³⁰Si in the d5/2–s1/2–d3/2 shell model with pairing and quadrupole forces

³⁰Si is modelled as six protons and eight neutrons outside an inert ¹⁶O core, in the finite basis of the orbits 0d5/2, 1s1/2 and 0d3/2 at ε = 0, 0.9 and 5.1 MeV. They interact only through isovector pairing of time-reversed states, with G = 0.8 MeV (so that a J = 0 pair in one orbit gains (j + ½)G), and the force −0.4 MeV·(r₁r₂/b²)² P₂(cos θ₁₂) between distinct nucleons, for oscillator orbitals of length b. Bound the ground-state energy E, the lowest of 51,630 levels.

Bounds are rounded outwards (lower ones down, upper ones up). Gaps come from the printed numbers, and each set of other percentages is rounded to sum to 100%, counting any unlisted rest.

Diagonal elements of the interaction V, in MeV:
d5/2–d5/2, J = 0…5: −3.52, −0.74, −0.11, 0.46, 0.56, −0.40
d5/2–s1/2, J = 2, 3: 0.16, −0.80 (T = 0) and −0.16, 0.80 (T = 1)
d5/2–d3/2, J = 1…4: −0.87, 0.30, 0.43, −0.40 (T = 0) and −0.70, −0.08, 0.80, −0.16 (T = 1)
s1/2–s1/2, J = 0, 1: −0.80, 0
s1/2–d3/2, J = 1, 2: −0.80, −0.16 (T = 0) and 0.80, 0.16 (T = 1)
d3/2–d3/2, J = 0…3: −2.58, −0.20, 0.59, −0.20
Between J = 0 pairs in d5/2, s1/2, d3/2, V ≈ [−3.52, −2.77, −2.30; −2.77, −0.80, −2.26; −2.30, −2.26, −2.58].

Average over all determinants of protons (d5/2)⁶, neutrons (d5/2)⁶ (s1/2)². Pair counts times means of the unrounded V, isospin 0 then 1, are 21·(−0.160) + 45·0.064 for d5/2–d5/2, 6·(−0.400) + 18·0.400 for d5/2–s1/2 and 1·(−0.800) for s1/2–s1/2. With Σε = 1.8, this centroid, which E can't exceed, is about 5.32.

H is the sum over 91 pairs of V + (ε₁ + ε₂)/13, whose lowest eigenvalues, with their (J, T), are at least −7.097 (0, 1), −2.382 (1, 0), −1.752 (3, 0) and −1.620 (2, 1). So E ≥ 91·(−7.097) ≥ −645.83. By Yang's bound one pair state holds at most 14·12/(2·24) = 7/2 pairs, so filling the multiplets gives E ≥ (21/2)·(−7.097) + (21/2)·(−2.382) + (49/2)·(−1.752) + (91/2)·(−1.620) ≥ −216.17.

Minimizing ⟨H⟩ over two-body density matrices that obey necessary conditions gives a lower bound. Coupled to good angular momentum, the matrix has 63 entries, with ⟨T²⟩ ≥ 2. D, Q and G require ⟨O†O⟩ ≥ 0 for O = aa, a†a† and a†a, and T1 and T2 require ⟨O†O + OO†⟩ ≥ 0 for a†a†a† and a†a†a, in blocks labelled by the rank and isospin of O. Where a row's optimum clearly violates a block not yet imposed, one is named. The last row gives up isospin averaging, to fix exactly Z = 6 valence protons.
conditions | blocks, largest size | E ≥ | gap | violated eigenvalue | time
D | 10, 5 | −645.81 | 4855% | G(1, 0): −9.9 | 30 ms
DQ | 20, 5 | −303.88 | 2253% | G(1, 0): −4.0 | 60 ms
DG | 22, 8 | −32.62 | 189% | Q(2, 0): −0.17 | 90 ms
DQG | 32, 8 | −23.92 | 123% | T1(1/2, 1/2): −0.26 | 80 ms
+T1 | 45, 22 | −17.39 | 73% | T2(3/2, 1/2): −0.11 | 0.2 s
+T2 | 60, 66 | −11.31 | 27% | – | 1 s
+sharp Z | 64, 130 | −9.84 | 15% | – | 16 s
From above, Hartree–Fock (0.2 s) gives 1.62 and diagonalization (51,630 states, 5 s) gives −7.82. So −9.84 ≤ E ≤ −7.82 MeV, with the lower bound from the +sharp Z row, whose own certificate isn't printed. Gaps to that upper bound are shares of 13.14 MeV, the trial state's gain below the centroid.

In the trial state, the DQG certificate's squares make up its gap of 16.10 MeV (Q 60%, G 40%). Of its 12 G blocks, these matter most. Listed, from unrounded values, are the lowest eigenvalue at the DQ optimum, the MeV lost if the block is dropped, its squares' value in the trial state, and the main transitions in its leading square.
block | eigenvalue | loss | value | transitions
(1, 0) | −4.00 | 15 | 0.76 | 72% d5/2→d5/2, 24% d3/2→d3/2
(1, 1) | −1.00 | 2.8 | 2.38 | 44% d3/2→d5/2, 23% s1/2→s1/2, 19% d5/2→d5/2
(3, 0) | −3.90 | 2.8 | 0.72 | 37% d3/2→d3/2, 33% d5/2→d5/2, 10% s1/2→d5/2
(2, 0) | −3.95 | 2.4 | 1.04 | 54% d3/2→d5/2, 15% d5/2→d3/2, 9% s1/2→d3/2
(5, 0) | −2.74 | 0.71 | 0.36 | 100% d5/2→d5/2
(4, 0) | −3.26 | 0.68 | 0.32 | 81% d3/2→d5/2, 18% d5/2→d3/2
(2, 1) | −0.99 | 0.24 | 0.70 | 36% d3/2→s1/2, 35% s1/2→d5/2, 19% d3/2→d5/2
(0, 1) | 1.37 | 0.012 | 0.15 | 51% d3/2→d3/2, 47% d5/2→d5/2

The orbits' occupations (uncertified), and the number of pairs in the fullest J = 0 isotriplet, with I the total spin:
optimum | d5/2 | s1/2 | d3/2 | pairs | ⟨I²⟩
DQ | 7.90 | 2.00 | 4.10 | 45.42 | −416.2
DQG | 7.83 | 2.20 | 3.98 | 4.36 | 0.0
+T1 | 8.49 | 2.52 | 2.98 | 4.33 | 0.0
+T2 | 9.04 | 2.54 | 2.42 | 3.52 | 2.3
Hartree–Fock | 8.92 | 2.51 | 2.56 | 2.02 | 19.2
diagonalization | 9.07 | 2.39 | 2.54 | 3.55 | 0

With ⟨H⟩ ≤ −7.82 added, the last rung proves that the lowest state has, on average, 7.54 to 10.40 nucleons in d5/2, 1.13 to 3.40 in s1/2 and 1.32 to 4.02 in d3/2. So d5/2 holds at least 1.60 fewer than the 12 of simple filling.